Weighted clusters for the spin-1 bilinear-biquadratic model on the hyperkagome lattice, b = 1.5

Spins 1 sit on the infinite hyperkagome lattice (corner-sharing triangles in three dimensions). Its 3D cell has six sites (A1 to A6), and A4(0,1,0) is A4 shifted by (0,1,0) cells. Each cell's twelve bonds are equivalent, with J = 1: A1–A2, A1–A3, A1–A4, A1–A5, A2–A4(0,1,0), A2–A5, A2–A6(1,1,0), A3–A4, A3–A5(0,0,1), A3–A6, A4–A6(1,0,0), A5–A6(0,0,−1).
H = Σ J [Sᵢ·Sⱼ + b (Sᵢ·Sⱼ)²] counts each bond once, with b = 1.5 and ħ = 1. Bound the ground-state energy per site, e.

Bounds are rounded outwards (lower ones down, upper ones up). Unless stated otherwise, gaps and percentages come from the printed numbers.

Let c be the mean of ⟨S·S⟩ over the bonds and q that of ⟨(S·S)²⟩ over the bonds. Then e = 2c + 3q. One bond has S·S = −2, −1, 1 at total spin 0, 1, 2, with levels 4, 0.5, 2.5. Term by term, e ≥ 2 × 0.5 = 1.0000.

Any state bounds e from above. These repeat a unit along the given cell vectors, perhaps with commuting or disjoint gates on top, so that interval arithmetic can evaluate them on the infinite lattice.
optimized unit | repeated by | e ≤
six unentangled spins | (1,0,0) (0,1,0) (0,0,1) | 3 + 10⁻⁶
two 9-site clusters | (1,1,−1) (1,0,1) (0,1,1) | 2.4906
two 9-site clusters joined by four 3-site gates | (1,1,−1) (1,0,1) (0,1,1) | 2.4351

For Anderson's cluster bound, spread one cell's total couplings, 12 for c and 18 for q, over the matching terms in a cluster, to make an operator W. Averaged over its symmetry copies, ⟨W⟩ = 6e in the ground state, so e ≥ λ/6 for its lowest eigenvalue λ. The weights can be tuned, and other terms added with weights that cancel over equivalent places, since neither changes that average. These are six of 34 clusters tried with tuned weights, each the best trade-off of bound and simplicity in its size range, except V, picked as a weaker contrast:
I, A1 with three of its four neighbours: A1, A2, A5, A3
II, A1 with its four neighbours: A1, A2, A3, A4, A5
III, a triangle with four of its six neighbours: A1, A2, A5, A3, A3(0,0,−1), A4, A6(0,0,−1)
IV, A1 with its four neighbours and three further sites: A1, A2, A5, A3, A4, A6(0,0,−1), A3(0,0,−1), A6(1,0,0)
V, a bond with two of its five neighbours and four further sites: A1, A2, A3, A6(1,1,0), A6, A3(1,1,0), A4(−1,0,0), A4(1,1,0)
VI, A1 with its four neighbours and four further sites: A1, A2, A5, A3, A4, A6(0,0,−1), A3(0,0,−1), A6, A5(0,0,1)

The table has certified lower bounds on e, with the number of free weights in brackets. The gap is from a row's best bound to the best trial state's energy, relative to 1.5649, that state's depth below the infinite-temperature energy 4.
cluster | sites | bonds | equal weights | tuned weights | added pair terms | added four-site terms | gap | seconds
I | 4 | 4 | 1.5422 | 1.7720 (6) | none free | none free | 42% | <0.1
II | 5 | 6 | 1.7294 | 2.0682 (2) | none free | none free | 23% | 0.2
III | 7 | 9 | 1.7865 | 2.1045 (8) | 2.1077 (12) | 2.1094 (21) | 21% | 0.5
IV | 8 | 10 | 1.8689 | 2.1084 (18) | 2.1157 (40) | 2.1194 (139) | 20% | 34
V | 8 | 7 | 1.5154 | 1.5770 (6) | 1.5770 (10) | 1.5770 (16) | 55% | 0.7
VI | 9 | 12 | 1.8340 | 2.1220 (10) | 2.1439 (22) | not run | 19% | 4
On VI, tuned weights close 48% of the gap from 1.8340 and added pair terms 3.6%. The 7 sites of III beat the 8 of V by 0.5324.

Number the sites of VI from 1 to 9. Each row's terms share its weight evenly.
for | terms | equal weight | mean in a ground state of that W | tuned weight
c | 1–2, 1–5 | 2 | −0.829 | 1.53
c | 1–3, 1–4 | 2 | −0.241 | 4.65
c | 2–3, 4–5 | 2 | −0.393 | 1.64
c | 3–6, 4–8 | 2 | −0.780 | 2.19
c | 3–7, 4–9 | 2 | −0.780 | 2.21
c | 6–7, 8–9 | 2 | −1.000 | −0.22
q | 1–2, 1–5 | 3 | 1.017 | 3.21
q | 1–3, 1–4 | 3 | 1.168 | 6.37
q | 2–3, 4–5 | 3 | 1.109 | 3.03
q | 3–6, 4–8 | 3 | 1.028 | 2.77
q | 3–7, 4–9 | 3 | 1.028 | 2.77
q | 6–7, 8–9 | 3 | 1.000 | −0.15
Equal weights let c be −1.000 on 6–7 but −0.241 on the equivalent 1–3. Tuning gives these two terms the weights −0.11 and 2.3, and both means become −0.543 in a mixture of the tuned W's lowest states. For total Sᶻ = 0, 1, 2, 3, 4, W's lowest levels are 12.7294, 12.7294, 12.7349, 12.7349, 13.2393, and no other sector goes below the least of them. With these rounded weights, interval Cholesky factorization proves W ≥ 12.7294, so e ≥ 2.1215. The table's 2.1220 comes from a separate certificate, with the weights tuned to seven decimals.

That optimum still tells apart operators that the lattice makes equivalent. Added terms equalize the sets (a), (b) and (c) in turn, each the best of up to four tried, using eight of the twelve further free weights.
set | added terms | mean just before its turn | weight
(a) | S·S on 1–7, 1–9 | 0.051 | 0.16
(a) | S·S on 2–5 | −0.289 | −0.33
(a) | S·S on 2–6, 5–8 | −0.037 | −0.03
(a) | S·S on 3–4 | −0.022 | 0.2
(b) | (S·S)² on 1–7, 1–9 | 1.429 | 0.05
(b) | (S·S)² on 2–5 | 1.207 | −0.29
(b) | (S·S)² on 2–6, 5–8 | 1.423 | −0.05
(b) | (S·S)² on 3–4 | 1.312 | 0.29
(c) | (S·S)² on 1–6, 1–8 | 1.492 | −0.29
(c) | (S·S)² on 2–4, 3–5 | 1.537 | 0.2
(c) | (S·S)² on 2–7, 5–9 | 1.584 | 0.09
The twelve earlier weights are now 2, 4.35, 1.63, 2.03, 2.08, −0.09, 3.39, 6.14, 2.98, 2.64, 2.82, 0.03. With this rounding, W ≥ 12.8266, so e ≥ 2.1377, a gain of 0.0162. With unrounded weights, the three steps bring 59.3%, 31.5% and 9.2% of the gain. The table's 2.1439 comes from a separate certificate, with all 22 free weights tuned to seven decimals.

The best lower bound is the table's entry for VI with added pair terms, whose certificate isn't printed. So 2.1439 ≤ e ≤ 2.4351, which is 0.5649 to 0.8561 below the unentangled state's 3. Diagonalizing 12 sites with periods (1,1,0) (1,0,1) (0,1,1) gives an uncertified 2.1796.
uncertified mean | optimum of cluster VI | best trial state | difference × coefficient in e
c | −0.5345 | −0.4359 | 0.1972
q | 1.0710 | 1.1023 | 0.0939
The last column adds up to 0.2911, which differs from cluster VI's gap of 0.2912 owing to rounding.

Retuning cluster IV, without added terms, at other values of b gives these bounds, beside its uncertified means:
b | e ≥ | c | q
0 | −1.5235 | −0.76 | 1.49
0.5 | −0.1651 | −0.71 | 1.25
1 | 1.0154 | −0.62 | 1.13
2 | 3.1599 | −0.50 | 1.04
2.5 | 4.1917 | −0.47 | 1.03
3.5 | 6.2284 | −0.43 | 1.01
Used as a trial state at another b, the original ground state has energy e + (2q)(b − 1.5), which can't be below that row's bound. Since e ≤ 2.4351, b = 0.5 gives q ≤ (−0.1651 − 2.4351)/(−2) ≤ 1.301.